Frustrating spins 1/2 on an 8-site fragment of the face-centred cubic lattice

All 8 sites have spin s = 1/2. H = Σ J Sᵢ·Sⱼ over 14 bonds:
J = 1 on 1–4, 2–6, 3–6, 3–7, 4–6, 4–7, 5–7, 7–8
J = x on 2–3, 3–4, 4–5, 4–8, 5–8, 6–7
As x rises from 0, bound the first point x* at which the ground state's total spin changes.

Bounds are rounded outwards (lower ones down, upper ones up), and the intercepts and slopes of the states' lines are rounded up. Percentages come from the printed bounds.

Write H = A + xB. For x ≤ 0, Lieb–Mattis applies to the sublattices {1,6,7} and {2,3,4,5,8}, of spins 3×1/2 = 3/2 and 5×1/2 = 5/2, so S = 1. Let E be the lowest energy with S = 1, and F that of the other 4 sectors. Certified diagonalization (<0.1 s) gives, at x = 0:
S | multiplets | energy ≥ | slope ⟨B⟩ ≤
0 | 14 | −2.879 | 0.858
1 | 28 | −3.192 | 1.165
2 | 20 | −2.565 | 1.296
3 | 7 | −0.752 | 1.296
4 | 1 | 1.999 | 1.501

Split B into solvable pieces, with S(…) summing spins:
  S₃·S(2,4) ≥ −(1/2)×(1 + 1) = −1
  0.5 S(4,5,8)² ≥ 0.5×(1/2)×(3/2) = 0.375
  S₆·S₇ ≥ −(1/2)×(1/2 + 1) = −0.75
Subtract the squares' s(s+1) terms, 1.5×0.75 = 1.125. So B ≥ −1 + 0.375 − 0.75 − 1.125 = −2.5. By Weyl, F ≥ −2.879 − 2.5x while E's state at x = 0 gives E ≤ −3.191 + 1.165x, so x* ≥ 0.312/3.665 ≥ 0.0851.

E and F are concave, so they lie above their chords and below their states' lines ⟨A⟩ + x⟨B⟩. The spin holds while one of E's lines is under F's chords, and has changed once one of F's lines is under E's chords. A coarse scan first finds the spin changed at x = 1.5, so start there.
x = 1.5: E ≥ −4.25 with line −1.349 − 1.933x, and F ≥ −4.451 (S = 0) with line −0.934 − 2.343x.
  −3.191 + 1.165x minus F's chord is −0.312 at 0 and 3.0075 at 1.5, so x* ≥ 1.5×0.312/3.3195 ≥ 0.14.
  −0.934 − 2.343x minus E's chord is 2.258 at 0 and −0.1985 at 1.5, so x* ≤ 1.5×2.258/2.4565 ≤ 1.38.
x = 1: E ≥ −3.363 with line −1.803 − 1.559x, and F ≥ −3.355 (S = 0) with line −1.461 − 1.893x.
  −3.191 + 1.165x minus F's chord is −0.312 at 0 and 1.329 at 1, so x* ≥ 1×0.312/1.641 ≥ 0.19.
  −1.461 − 1.893x minus E's chord is 0.009 at 1 and −0.0505 at 1.5, so x* ≤ 1 + 0.5×0.009/0.0595 ≤ 1.08.
x = 0.5: E ≥ −2.834 with line −2.742 − 0.182x, and F ≥ −2.789 (S = 0) with line −2.56 − 0.456x.
  −3.191 + 1.165x minus F's chord is −0.312 at 0 and 0.1805 at 0.5, so x* ≥ 0.5×0.312/0.4925 ≥ 0.31.
x = 0.4: E ≥ −2.842 with line −2.974 + 0.333x, and F ≥ −2.75 (S = 0) with line −2.616 − 0.331x.
  [0, 0.4] is safe: at worst, at 0.4, −2.840 < −2.750.
  [0.4, 0.5] is safe: at worst, at 0.5, −2.833 < −2.789.
  −2.742 − 0.182x minus F's chord is −0.044 at 0.5 and 0.431 at 1, so x* ≥ 0.5 + 0.5×0.044/0.475 ≥ 0.54.
x = 0.8: E ≥ −3.0784 with line −2.0697 − 1.2607x, and F ≥ −3.0316 (S = 0) with line −2.0033 − 1.2853x.
  −2.742 − 0.182x minus F's chord is −0.044 at 0.5 and 0.144 at 0.8, so x* ≥ 0.5 + 0.3×0.044/0.188 ≥ 0.57.
x = 0.7: E ≥ −2.9634 with line −2.2459 − 1.0248x, and F ≥ −2.921 (S = 0) with line −2.2683 − 0.9323x.
  [0.5, 0.7] is safe: at worst, where two of E's lines meet at 0.4961/0.8428, −2.849 < −2.848.
  [0.7, 0.8] is safe: at worst, where two of E's lines meet at 0.1762/0.2359, −3.011 < −2.973.
  [0.8, 1] is safe: at worst, at 1, −3.362 < −3.355.
  −1.803 − 1.559x minus F's chord is −0.007 at 1 and 0.3095 at 1.5, so x* ≥ 1 + 0.5×0.007/0.3165 ≥ 1.011.
x = 1.1: E ≥ −3.5243 with line −1.6949 − 1.663x, and F ≥ −3.5535 (S = 0) with line −1.2761 − 2.0703x.
  −1.803 − 1.559x minus F's chord is −0.007 at 1 and 0.0356 at 1.1, so x* ≥ 1 + 0.1×0.007/0.0426 ≥ 1.016.
  −1.461 − 1.893x minus E's chord is 0.009 at 1 and −0.019 at 1.1, so x* ≤ 1 + 0.1×0.009/0.028 ≤ 1.033.

So 1.016 ≤ x* ≤ 1.033. The width is 1.7% of the lower end, and Weyl's bound reached 8.4% of that end. To first order in x, S = 0 would cross at (−2.879 + 3.192)/(1.165 − 0.858) ≈ 1.02. Classical spins start to cant near 0.305. Further diagonalization finds a ground state with S = 0 at x = 1.04, 1.5, 2, 3, 5 and 10.